Ground-state conditions that use the Hamiltonian: 8 electrons in 6 orbitals of the singlet N[C]F

The singlet CH₂FN (SMILES N[C]F). Bond lengths in Å: N–C 1.30; N–H5 1.01. We keep 8 electrons in 6 atom-centred combinations of RHF/cc-pVDZ orbitals, and freeze the other 16. They are 1 = sp(N→H5), 2 = s(H5), 3 = p(F), 4 = p(N), 5 = p(C), 6 = sp(C).

H = Σ h_pq E_pq + ½ Σ (pq|rs)(E_pq E_rs − δ_qr E_ps), where E_pq = a_p†a_q + b_p†b_q, and a and b annihilate up and down electrons. Our bounds are for this finite model, defined by these rounded integrals, with h_pq = h_qp, (pq|rs) = (qp|rs) = (rs|pq) and all others zero. All energies are in millihartree.
h11 = −3573, h22 = −2502, h33 = −3015, h44 = −3244, h55 = −2939, h66 = −2955, h12 = −437, h16 = −26, h26 = 7, h34 = −6, h35 = −85, h45 = −99
(11|11) = 950, (11|22) = 534, (11|33) = 222, (11|44) = 698, (11|55) = 332, (11|66) = 296, (22|22) = 787, (22|33) = 166, (22|44) = 405, (22|55) = 242, (22|66) = 234, (33|33) = 910, (33|44) = 235, (33|55) = 348, (33|66) = 306, (44|44) = 694, (44|55) = 349, (44|66) = 300, (55|55) = 637, (55|66) = 560, (66|66) = 656
(12|12) = 19, (14|14) = 71, (15|15) = 2, (16|16) = 1, (24|24) = 6, (26|26) = 1, (35|35) = 4, (36|36) = 1, (45|45) = 6, (46|46) = 2, (56|56) = 83
(11|12) = 2, (11|16) = −4, (11|26) = −11, (11|34) = 5, (11|35) = −4, (11|45) = −17, (22|12) = 35, (22|16) = −3, (22|26) = −17, (22|35) = −3, (22|45) = −2, (33|12) = −5, (33|16) = 1, (33|26) = 1, (33|34) = 4, (33|35) = −12, (33|45) = −5, (44|12) = −12, (44|16) = 3, (44|26) = −8, (44|34) = 5, (44|35) = −3, (44|45) = −9, (55|12) = −3, (55|16) = 2, (55|26) = 2, (55|35) = −5, (55|45) = −9, (66|26) = 6, (66|35) = −9, (66|45) = −15
(12|16) = −2, (12|26) = −1, (12|34) = −1, (12|45) = 1, (13|14) = 1, (14|15) = −6, (14|24) = 4, (14|25) = 1, (14|36) = −1, (14|46) = −3, (14|56) = 7, (15|46) = 1, (15|56) = −5, (16|45) = 1, (24|56) = 2, (36|56) = −4, (46|56) = −8

We want to raise a lower bound on the energy E of the lowest singlet by using that it is an eigenstate, and not just any state. The variational 2-RDM (two-electron reduced density matrix) lower bound, or bootstrap, is a semidefinite program. Its unknowns are the one- and two-body moments (expectation values), and it minimizes ⟨H⟩ under conditions that the true state meets. The moments that it finds, the minimizer, need not be those of any state. They can be taken real, and averaged over spin rotations and the changes of orbitals' signs that leave H unchanged. They obey the sum rules ⟨N⟩ = 8, ⟨E_pq N⟩ = 8⟨E_pq⟩ and ⟨S²⟩ = 0, with ⟨b_p†a_q S₊⟩ = 0 since S₊ = Σ a_p†b_p annihilates a singlet. The usual conditions are ⟨O†O⟩ ≥ 0 for every O that removes two electrons (the P condition), adds two (Q) or moves one (G), and each splits into a singlet and a triplet block by the spin of O. We first tried the removal, attachment and spin-flip conditions below on top of P, Q and G, with thresholds just under the exact ones, but together they closed under 1% of the gap. So, to give them more to do, we start with P and G alone. At each step we try further conditions, going on to larger ones, up to a limit, if none gains much. We shortlist them by their results, and from that list keep the cheapest that gains at least nine tenths as much as the best.

For orbital 1, say, α1 = a1†a1, β1 = b1†b1, α1′ = 1 − α1, n1 = E11, m1 = 2 − n1, q1 = n1 − 1, S1 is its spin, and z1 and s1 project on zero and single occupation. A configuration lists the number of electrons in each orbital. The upper bound comes from a trial state, here the lowest singlet eigenvector, at −15408.047. Its main configurations, with their weights rounded down, are 112202 30.1%, 202202 18.3%, 112112 17.9%, 202112 14.0%, 022202 5.8%, 111212 3.7%. Numbers are computed in floating point unless they are called proved. Proved bounds are rounded outwards. Unproved energies and gains can be off by 1 in their last digit, as we round them so that they add up. Working uses the printed numbers, an expectation value given without working uses the unrounded moments, and a 0 may be a small number rounded.

Erdahl's T1 condition is ⟨O†O + OO†⟩ ≥ 0 for any sum O of products of three annihilators. The three-body terms cancel.
If O takes the state into sectors whose energies are all at least E + Δ, then ⟨O†[H, O]⟩ ≥ Δ⟨O†O⟩. With O a combination of single annihilators (removal) or creators (attachment), this is a matrix condition on the two-body moments, as in the extended Koopmans theorem. For spin flips, O is a combination of the a_p†b_q, and we add the same inequality for O†, which cancels the three-body terms.

We need proved thresholds Δ. The trial state proves E ≤ −15408.047, and P, Q, G and all of T1 prove these bounds on the neighbouring sectors, all rounded outwards.
Removing an electron gives a doublet, at least −14988.445. So removal energies are at least −14988.445 − (−15408.047) ≥ 419.
Adding an electron gives a doublet, at least −15175.005. So attachment energies are at least −15175.005 − (−15408.047) ≥ 233.
Flipping a spin gives a triplet, at least −15211.736. So spin-flip energies are at least −15211.736 − (−15408.047) ≥ 196.

Step 1. P and G give −15422.145, which leaves a gap of 14.098. We show a few of the moments, rounded, in units of 10⁻³. We mostly pick ones that differ a lot from the trial state's, or that a test below depends on.
moment | meaning | trial state | minimizer
m6 | holes in sp(C) | 20 | 50
q5 | excess electrons in p(C) | −502 | −437
z4 | p(N) empty | 15 | −7
z6 | sp(C) empty | 10 | −2
S3·S6 | spin correlation of p(F) and sp(C) | 0 | −25
E56² | a pair from sp(C) to p(C) | −147 | −220
E64² | a pair from p(N) to sp(C) | −24 | −54
Against the trial state, the minimizer changes the terms of H that move no electrons by −12.60. Among the others, it saves most on moving a pair from sp(C) to p(C) (−6.03), then a pair from p(N) to sp(N→H5) (−2.19).

The largest Δ at which each condition holds in the trial state is 466 for removal, 244 for attachment and 197 for spin flips, and in the minimizer 469, 262 and 9. That leaves out the eigenvectors of the right-hand side's matrix with eigenvalues under 0.0001.

At each step we search separately for broken removal, attachment and spin-flip inequalities, and reserve up to two numbered tests for them in this step, and up to one in each later step, even if other kinds of test promise more. To find the other numbered tests, we scan thousands of simple inequalities at the minimizer, and pick a few that it breaks, favouring short ones with a large estimated gain.

(1) This tests the energy of flipping a spin in sp(C), with O = a6†b6. We write out the commutator's largest terms, with the moments as plain numbers, and add the others last.
⟨[O†, [H, O]]⟩ = ⟨(664/3) S5·S6 + (64/3) E56E64 − (32/3) E54m6 + 17 E26n2 + (16/3) S4·S6 + 5 E51E56 + (8/3) S3·S6 + …⟩ = (664/3)(0.0028) + (64/3)(−0.0087) − (32/3)(−0.0173) + 17(0.0054) + (16/3)(−0.0169) + 5(0.0174) + (8/3)(−0.0248) + 0.13 ≈ 0.77
⟨O†O + OO†⟩ = ⟨m6 − 2 z6⟩ = 0.0531
With Δ = 196, ⟨[O†, [H, O]]⟩ − Δ⟨O†O + OO†⟩ = 0.77 − 196(0.0531) ≈ −9.64, which is impossible. The trial state gives 0.18.

(2) An orbital that is empty or doubly occupied acts as a spin ½ (Anderson's pseudospin), which adding a pair flips. W = ¼[(n4 − 1)(n6 − 1) − (E46² + E64²)] is a product of the pseudospins of p(N) and sp(C). It is ¼ or −¾ if neither is singly occupied, and otherwise 0. So W ≤ ¼(1 − s4).
⟨¼(1 − s4) − W⟩ = ⟨¼ m6 + ½ z4 − ¼ m4m6 + ½ E64²⟩ = ¼(50) + ½(−7) − ¼(36) + ½(−54) = −27, which is impossible. The trial state gives 0.5.

T2 is like T1, but for products of a creator followed by two annihilators. Braces limit O to some orbitals. Three sets in braces give the orbitals for each of O's three factors. Doublet or quartet limits O to that spin. We can ask that a few orbitals have a positive reduced density matrix, with only the electron numbers and spins that the other orbitals can complete. Its higher moments are new unknowns, shared with any other condition on those orbitals.
A condition's cost is its number of Lagrange multipliers: one for an equation or inequality, and r(r + 1)/2 for each spin block with r rows, which makes 2034 for P, Q and G. Its least eigenvalue is that of its matrix at the current minimizer, in the moments' units, with a row for each distinct product of operators. Its gain is the rise in the bound when we add it and solve again. A density matrix has a row for each allowed state. Higher moments are chosen to make the least eigenvalue as large as possible, even where kept conditions share them.
To search for good orbitals for a type of condition, we estimate the gains of many choices, solve with up to three of the most promising, and list the best. Other candidates may just take the orbitals of a numbered test. In all we solve with 13 conditions, and list 10.
condition | cost | least eigenvalue | gain
(1) alone | 1 | – | 2.292
quartet T2 on {1,2} | 3 | −0.02 | 0.000
T1 on {4}{5}{1,2} | 13 | −3.8 | 0.144
density matrix of {4,6} | 15 | −13 | 6.100
attachment energies ≥ 233 | 21 | – | 0.000
removal energies ≥ 419 | 21 | – | 0.000
(2) for every choice of orbitals | 30 | – | 5.601
triplet Q | 120 | −9.1 | 2.070
singlet Q | 231 | −49 | 11.502
spin-flip energies ≥ 196 | 666 | – | 5.645
We keep singlet Q, and the gap falls to 2.596.

Step 2. The unit is now 10⁻⁴.
moment | meaning | trial state | minimizer
q2 | excess electrons in s(H5) | −2671 | −2637
S1·S2 | spin correlation of sp(N→H5) and s(H5) | −4045 | −4072
S1·S4 | spin correlation of sp(N→H5) and p(N) | 80 | 117
S2·S5 | spin correlation of s(H5) and p(C) | 75 | 106
E14² | a pair from p(N) to sp(N→H5) | −63 | −187

(3) This tests the spins and occupations of sp(N→H5), s(H5) and p(N) with the T2 operators u = b1†a1a2 and v = b4†a2a4, writing (u,v) for ⟨u†v + vu†⟩.
(u,u) = ⟨α1β1′α2 + α1′β1α2′⟩ = ⟨β1 − α1β1 + α1α2 − β1α2⟩ = 6335 − 3621 + 11 − 2726 = −1, which is already impossible
(v,v) = ⟨α2α4β4′ + α2′α4′β4⟩ = ⟨α4′ − α2α4′ + α2β4′ − α4′β4′⟩ = 1984 − 706 + 631 − 138 = 1771
(u,v) = ⟨a1†b4†b1a4⟩ = −78
For O = 20u + v, (O,O) = 400(−1) + 1771 + 40(−78) = −1749, which is impossible. The trial state gives 1160. Mixing in 1749/2909 ≈ 60% of the trial state would repair it, so alone it can close at most that much of the gap.

(4) X = α1 + α2 + α3′ − 1 takes integer values, so X(X − 1) ≥ 0.
⟨½X(X − 1)⟩ = ⟨1 − α1 − α2 − α3′ + α1α2 + α1α3′ + α2α3′⟩ = 10000 − 6335 − 3682 − 430 + 11 + 265 + 165 = −6, which is impossible. The trial state gives 2.7. So alone it can close at most 6/8.7 ≈ 69% of the gap.

The stability condition is ⟨[O†, [H, O]]⟩ ≥ 0 for every combination O of the E_pq, which keeps N and S and so can't lower the energy.
We solve with 13 conditions, and list 10.
condition | cost | least eigenvalue | gain
(3) alone | 1 | – | 0.264
(4) alone | 1 | – | 0.153
removal energies ≥ 419 | 21 | – | 0.000
attachment energies ≥ 233 | 21 | – | 0.000
T1 on {1,2,4} | 37 | −16 | 0.780
quartet T2 on {1,2,5} | 45 | −10 | 0.424
T2 on {1,4}†{2}{1,4} | 46 | −4.3 | 0.287
triplet Q | 120 | −15 | 1.269
stability condition | 666 | – | 0.000
spin-flip energies ≥ 196 | 666 | – | 0.018
The last addition has cut the gain of spin-flip energies ≥ 196 from 5.645 to 0.018. We keep triplet Q, and the gap falls to 1.327.

Step 3.
moment | meaning | trial state | minimizer
S1·S2 | spin correlation of sp(N→H5) and s(H5) | −4045 | −4063
S1·S4 | spin correlation of sp(N→H5) and p(N) | 80 | 108
S1·S5 | spin correlation of sp(N→H5) and p(C) | −79 | −104
E14² | a pair from p(N) to sp(N→H5) | −63 | −118
E56² | a pair from sp(C) to p(C) | −1473 | −1498

(5) X = α1 + α2 − β5 takes integer values, so X(X − 1) ≥ 0.
⟨½X(X − 1)⟩ = ⟨β5 + α1α2 − α1β5 − α2β5⟩ = 2508 + 6 − 1679 − 839 = −4, which is impossible. The trial state gives 2.3. So alone it can close at most 4/6.3 ≈ 63% of the gap.

(6) This tests the amplitude for moving a pair from sp(N→H5) to s(H5) with the T1 operators u = a1a2b4, v = a1b1a4 and w = a2b2a4.
(u,u) = ⟨α1α2β4 + α1′α2′β4′⟩ = ⟨β4′ + α1α2 − α1β4′ − α2β4′⟩ = 1974 + 6 − 1356 − 626 = −2, which is already impossible
(v,v) = ⟨α1β1α4 + α1′β1′α4′⟩ = ⟨α4′ + α1β1 − α1α4′ − β1α4′⟩ = 1974 + 3623 − 1284 − 1356 = 2957
(w,w) = ⟨α2β2α4 + α2′β2′α4′⟩ = ⟨α4′ + α2β2 − α2α4′ − β2α4′⟩ = 1974 + 957 − 695 − 626 = 1610
(u,v) = ⟨−a2†b4†b1a4⟩ = −25
(u,w) = ⟨a4†b2†b4a1⟩ = 25
(v,w) = ⟨a2†b2†b1a1⟩ = 1842
For O = 17u + v − w, (O,O) = 289(−2) + 2957 + 1610 + 34(−25) − 34(25) − 2(1842) = −1395, which is impossible. The trial state gives 590.

T2′ extends T2 by letting each of its two squares add its own single annihilators, on any of the same orbitals, to O.
We solve with 25 conditions, and list 12. From a long list like this one we also drop some at random, but never the best of all.
condition | cost | least eigenvalue | gain
(5) alone | 1 | – | 0.089
T1 on {4}{1,2}{1,2} | 11 | −9.7 | 0.094
removal energies ≥ 419 | 21 | – | 0.000
attachment energies ≥ 233 | 21 | – | 0.000
T1 on {1,2,4} | 37 | −9.7 | 0.207
quartet T2 on {1,2,5} | 45 | −7.6 | 0.124
T2′ on {1,2} | 81 | 0.64 | 0.000
T1 on {1}{2,5}{1,2,3,4,5} | 120 | −11 | 0.238
T1 on {1,2,4,5} | 220 | −11 | 0.300
T2 on {1,3,4,5,6}†{1}{2,4} | 265 | −7.8 | 0.322
T1 on {1,2}{1,2,4}{2,4,5,6} | 328 | −11 | 0.324
spin-flip energies ≥ 196 | 666 | – | 0.000
We keep T1 on {1,2,4,5}, and the gap falls to 1.027.

Step 4.
moment | meaning | trial state | minimizer
S1·S4 | spin correlation of sp(N→H5) and p(N) | 80 | 115
S2·S4 | spin correlation of s(H5) and p(N) | −85 | −120
S2·S5 | spin correlation of s(H5) and p(C) | 75 | 107
E54 | an electron from p(N) to p(C) | 7445 | 7449
E14E51 | electrons from p(N) to sp(N→H5) and from sp(N→H5) to p(C) | −4681 | −4633
Against the trial state, the minimizer changes the terms of H that move no electrons by −1.15. Among the others, it saves most on moving an electron from p(N) to p(C) (−0.22), then a pair from sp(C) to p(C) (−0.22), then a pair from p(N) to sp(N→H5) (−0.17).

(7) This tests the amplitude for moving an electron from p(N) to p(C) with the T2 operators u = a5†a1a2, v = a4†a1a2, w = b6†a2b3 and x = b4†b1a2.
(u,u) = ⟨α1α2α5′ + α1′α2′α5⟩ = ⟨α5 + α1α2 − α1α5 − α2α5⟩ = 3
(v,v) = ⟨α1α2α4′ + α1′α2′α4⟩ = ⟨1 − α1 − α2 − α4′ + α1α2 + α1α4′ + α2α4′⟩ = 7
(w,w) = ⟨α2β3β6′ + α2′β3′β6⟩ = ⟨β3′ − α2β3′ + α2β6′ − β3′β6′⟩ = 311
(x,x) = ⟨β1α2β4′ + β1′α2′β4⟩ = ⟨1 − β1 − α2 − β4′ + β1α2 + β1β4′ + α2β4′⟩ = 2631
(u,v) = ⟨a5†a4 − a5†a4α1 − a5†a4α2⟩ = 2
(u,w) = ⟨−a1†b6†b3a5⟩ = 19
(u,x) = ⟨a5†b1†b4a1⟩ = 62
(v,w) = ⟨−a1†b6†b3a4⟩ = −10
(v,x) = ⟨a1†b4†b1a4⟩ = −76
(w,x) = ⟨b1†b6†b4b3⟩ = 1
For O = 20u − 12v − 2w − x, (O,O) = 400(3) + 144(7) + 4(311) + 2631 − 480(2) − 80(19) − 40(62) + 48(−10) + 24(−76) + 4(1) = −1177, which is impossible. The trial state gives 2459. So alone it can close at most 1177/3636 ≈ 32% of the gap.

We solve with 19 conditions, and list 12.
condition | cost | least eigenvalue | gain
(7) alone | 1 | – | 0.045
attachment energies ≥ 233 | 21 | – | 0.000
removal energies ≥ 419 | 21 | – | 0.000
quartet T2 on {1,2,6} | 45 | −4.5 | 0.039
T2 on {4,5,6}†{2}{1,3} | 99 | −3.1 | 0.094
quartet T2 on {1,2,4,5} | 300 | −7.8 | 0.357
T1 on {1,2}{1,2,4}{2,4,5,6} | 328 | −6.7 | 0.049
T1 on {1,4}{2,5}{1,2,3,4,5} | 336 | −1.3 | 0.024
quartet T2 on {1,2,3,4,5,6}†{1,4,5}{2,4,5} | 666 | −8.0 | 0.623
spin-flip energies ≥ 196 | 666 | – | 0.000
T1 on {1,5,6}{1,2,4,5}{2,4,5,6} | 796 | −7.2 | 0.083
T1 on {1,3,4,5,6} | 875 | −8.5 | 0.279
We keep quartet T2 on {1,2,3,4,5,6}†{1,4,5}{2,4,5}, and the gap falls to 0.404.

Step 5.
moment | meaning | trial state | minimizer
S1·S4 | spin correlation of sp(N→H5) and p(N) | 80 | 96
S2·S4 | spin correlation of s(H5) and p(N) | −85 | −102
S2·S5 | spin correlation of s(H5) and p(C) | 75 | 88
E26 | an electron from sp(C) to s(H5) | 53 | 52
E54E16 | electrons from p(N) to p(C) and from sp(C) to sp(N→H5) | 24 | 77

We solve with 16 conditions, and list 9.
condition | cost | least eigenvalue | gain
removal energies ≥ 419 | 21 | – | 0.000
attachment energies ≥ 233 | 21 | – | 0.000
quartet T2 on {1,2,4,6} | 300 | −2.4 | 0.040
quartet T2 on {1,2,4,5} | 300 | 0.13 | 0.000
spin-flip energies ≥ 196 | 666 | – | 0.000
T1 on {1,2}{2,4,6}{1,2,3,4,5} | 846 | −3.1 | 0.047
T1 on {1,3,4,5,6} | 875 | −3.0 | 0.045
T2 on {4,5,6}†{1,2,5}{1,2,4,6} | 2208 | −5.3 | 0.056
all of T1 | 2695 | −4.1 | 0.181
We keep all of T1, and the gap falls to 0.223.

How much does the threshold matter? The least spin-flip energy, from the sectors' lowest eigenvalues, is 197.2. We impose the spin-flip condition with several thresholds, valid or not.
Δ | bound at the start | with our other additions
−4 | −15422.145 | −15408.270
196 | −15416.500 | −15408.270
202 | −15416.078 | −15407.855
247 | over 100 above the trial state | over 100 above the trial state
297 | over 100 above the trial state | over 100 above the trial state
From Δ = 202 on, a result lies above the trial state's −15408.047. So a threshold that is only guessed can give a false bound.

Our five additions cost 3932. Leaving out each addition in turn would lose 4.449, 0.060, 0.000, 0.121 and 0.181. So T1 on {1,2,4,5} could now be dropped. For comparison, P, Q and G leave 1.327 alone, or 0.008 with all of T2′.

For the conditions that we kept, the Lagrange multipliers write H as a constant plus terms with nonnegative expectation values (a sum-of-squares certificate, too long to print). Rounding them and the trial state, checking in exact arithmetic and rounding the result outwards proves −15408.271 ≤ E ≤ −15408.047.
Evaluating the certificate in the trial state shows where the remaining gap is, rounded so as to add up: 0.098 in G, 0.024 in singlet Q, 0.013 in triplet Q, 0.036 in quartet T2 on {1,2,3,4,5,6}†{1,4,5}{2,4,5} and 0.052 in all of T1. The other conditions have under 0.001 each.